Free energy of the face-cubic antiferromagnet on the deltoidal trihexagonal lattice

The infinite deltoidal trihexagonal lattice has sites A to F in each cell (x,y). The bonds are A–B, A–C, A–F(0,−1), B–D(−1,0), B–E, B–E(0,−1), C–D, C–E, C–E(1,−1), D–F, E–F, E–F(−1,0) and their translates, where a bare letter means cell 0. Each site has a unit vector along one of the axes X, Y, Z or their opposites x, y, z, and cᵢⱼ is the scalar product of two of them. The Boltzmann weight has a factor (1/3)^cᵢⱼ for each bond. Z sums these weights on a box of N sites with free boundaries. Bound p = lim (ln Z)/N, which is −βf per site.

Bounds are rounded outwards (lower ones down, upper ones up), and the gaps between them come from the printed numbers.

Give the states X, Y, Z, x, y, z independent probabilities (5/128, 5/128, 323/384, 5/128, 5/128, 1/384) on A and D; (1/58, 1/58, 0, 1/58, 1/58, 27/29) on B, C and F; (1/413, 1/413, 409/413, 1/413, 1/413, 0) on E. By Gibbs–Bogoliubov, p is at least any state's entropy plus its mean log weight, here 0.4072 − 1.7027 ln(1/3), so p ≥ 2.2778.

Order the sites by y, then x, then letter, and write the weight as a product of one factor W per site, which depends on that site and on a few earlier ones, its shield. Summing over the last site turns its W into a number R(shield), and so on backwards, so each site multiplies Z by between min R and max R. Moving a positive factor from some sites in one W to their translates in another leaves p unchanged, and can make R more even. Each site is numbered 0, and its shield 1, 2, … is the first k of its list, but always includes those before the semicolon, with which it interacts.
A: F(0,−1); E(1,−1), D(−1,0), E(0,−1), F(−1,0), F(1,−1)
B: A, D(−1,0), E(0,−1); F(−1,0), E(1,−1), E(−1,0)
C: A, E(1,−1); F(−1,0), B, F(1,−1), E(2,−1)
D: C; E(1,−1), F(−1,0), B, F(1,−1), E(2,−1)
E: C, B, F(−1,0); D, E(−1,0), E(2,−1)
F: E, D; E(2,−1), E(1,−1), F(1,−1), E(3,−1)
Shield states are listed up to rotations and reflections of all the spins together.

With nothing moved, only the sites that interact with site 0 matter.
A: W = (1/3)^c₀₁, and R = 1/3 + 4 + 3 = 22/3 always.
B: W = (1/3)^(c₀₁ + c₀₂ + c₀₃), so R(XXX) = 1/27 + 4 + 27 = 838/27, R(XXY) = R(XYX) = R(XYY) = 1/9 + 1/3 + 2 + 9 + 3 = 130/9, R(XYZ) = 3×1/3 + 3×3 = 10, and otherwise R = 22/3.
C: W = (1/3)^(c₀₁ + c₀₂), so R(XX) = 1/9 + 4 + 9 = 118/9, R(XY) = 2×1/3 + 2 + 2×3 = 26/3, R(Xx) = 6.
D: W = (1/3)^c₀₁, and R = 1/3 + 4 + 3 = 22/3 always.
E: W = (1/3)^(c₀₁ + c₀₂ + c₀₃), so R(XXX) = 1/27 + 4 + 27 = 838/27, R(XXY) = R(XYX) = R(XYY) = 1/9 + 1/3 + 2 + 9 + 3 = 130/9, R(XYZ) = 3×1/3 + 3×3 = 10, and otherwise R = 22/3.
F: W = (1/3)^(c₀₁ + c₀₂), so R(XX) = 1/9 + 4 + 9 = 118/9, R(XY) = 2×1/3 + 2 + 2×3 = 26/3, R(Xx) = 6.
Hence 22/3 × 22/3 × 6 × 22/3 × 22/3 × 6 ≤ e^(6p) ≤ 22/3 × 838/27 × 118/9 × 22/3 × 838/27 × 118/9, and 1.925 ≤ p ≤ 2.668.

At k = 2, move factors from 1,2 of C to 0,2 of A.
A: W = (1/3)^c₀₁ · (3/2)^c₀₂, so R(XX) = 1/2 + 4 + 2 = 13/2, R(XY) = 1/3 + 3/2 + 2 + 3 + 2/3 = 15/2, R(Xx) = 2/9 + 4 + 9/2 = 157/18.
B: W = (1/3)^(c₀₁ + c₀₂ + c₀₃), so R(XXX) = 1/27 + 4 + 27 = 838/27, R(XXY) = R(XYX) = R(XYY) = 1/9 + 1/3 + 2 + 9 + 3 = 130/9, R(XYZ) = 3×1/3 + 3×3 = 10, and otherwise R = 22/3.
C: W = (1/3)^(c₀₁ + c₀₂) · (2/3)^c₁₂, so R(XX) = 2/27 + 4×2/3 + 6 = 236/27, R(XY) = 2×1/3 + 2 + 2×3 = 26/3, R(Xx) = 6×3/2 = 9.
D: W = (1/3)^c₀₁, and R = 1/3 + 4 + 3 = 22/3 always.
E: W = (1/3)^(c₀₁ + c₀₂ + c₀₃), so R(XXX) = 1/27 + 4 + 27 = 838/27, R(XXY) = R(XYX) = R(XYY) = 1/9 + 1/3 + 2 + 9 + 3 = 130/9, R(XYZ) = 3×1/3 + 3×3 = 10, and otherwise R = 22/3.
F: W = (1/3)^(c₀₁ + c₀₂), so R(XX) = 1/9 + 4 + 9 = 118/9, R(XY) = 2×1/3 + 2 + 2×3 = 26/3, R(Xx) = 6.
Hence 13/2 × 22/3 × 26/3 × 22/3 × 22/3 × 6 ≤ e^(6p) ≤ 157/18 × 838/27 × 9 × 22/3 × 838/27 × 118/9, and 1.966 ≤ p ≤ 2.634.

Next, arbitrary moved factors are optimized for each side separately, the lower one by a local search, which tries breaking the symmetry only up to k = 4. The upper bound is then the Markov entropy decomposition, which replaces the entropy per site by that of a site given its shield. Gaps are relative to Δ = p − 1.7918, the gain over uniformly random states, which is 0.519 at the midpoint of the best bounds.
k | shield states | p ≥ | p ≤ | gap/Δ | time
1 | 30 | 2.293 | 2.668 | 72% | 0.4 s
2 | 34 | 2.293 | 2.537 | 47% | 0.4 s
3 | 66 | 2.293 | 2.486 | 37% | 0.5 s
4 | 288 | 2.293 | 2.383 | 17% | 3 s
5 | 1,416 | 2.293 | 2.340 | 9.1% | 3 s
6 | 7,488 | 2.293 | 2.329 | 6.9% | 34 s

The local search found no better lower bound with the larger shields, to the digits shown. The table's best lower bound uses factors that break the symmetry as the product state does. The symmetric ones found give only 2.201. The Bethe approximation, 2.3004, is not excluded by the bounds. At k = 4, the upper bound is 2.668 with nothing moved, no better with one-site factors, 2.386 with pairs, 2.385 with triples and 2.383 with four-site factors, as with all factors.

The local distribution that attains the k = 6 upper bound has, uncertified, ⟨cᵢⱼ⟩ = −0.692, against −0.851 in the product state. With the weight (1/3)^(cᵢⱼ) changed to w^(cᵢⱼ), w = 1/4 gives p ≤ 2.810 and w = 4/9 gives p ≤ 2.039. As p is convex in ln w, with slope 2⟨cᵢⱼ⟩, chords to p ≥ 2.293 prove −0.90 ≤ ⟨cᵢⱼ⟩ ≤ −0.44, averaged over bonds. For the entropy s = p − 2⟨cᵢⱼ⟩ ln(1/3) that means 0.31 ≤ s ≤ 1.37, out of ln 6 = 1.792.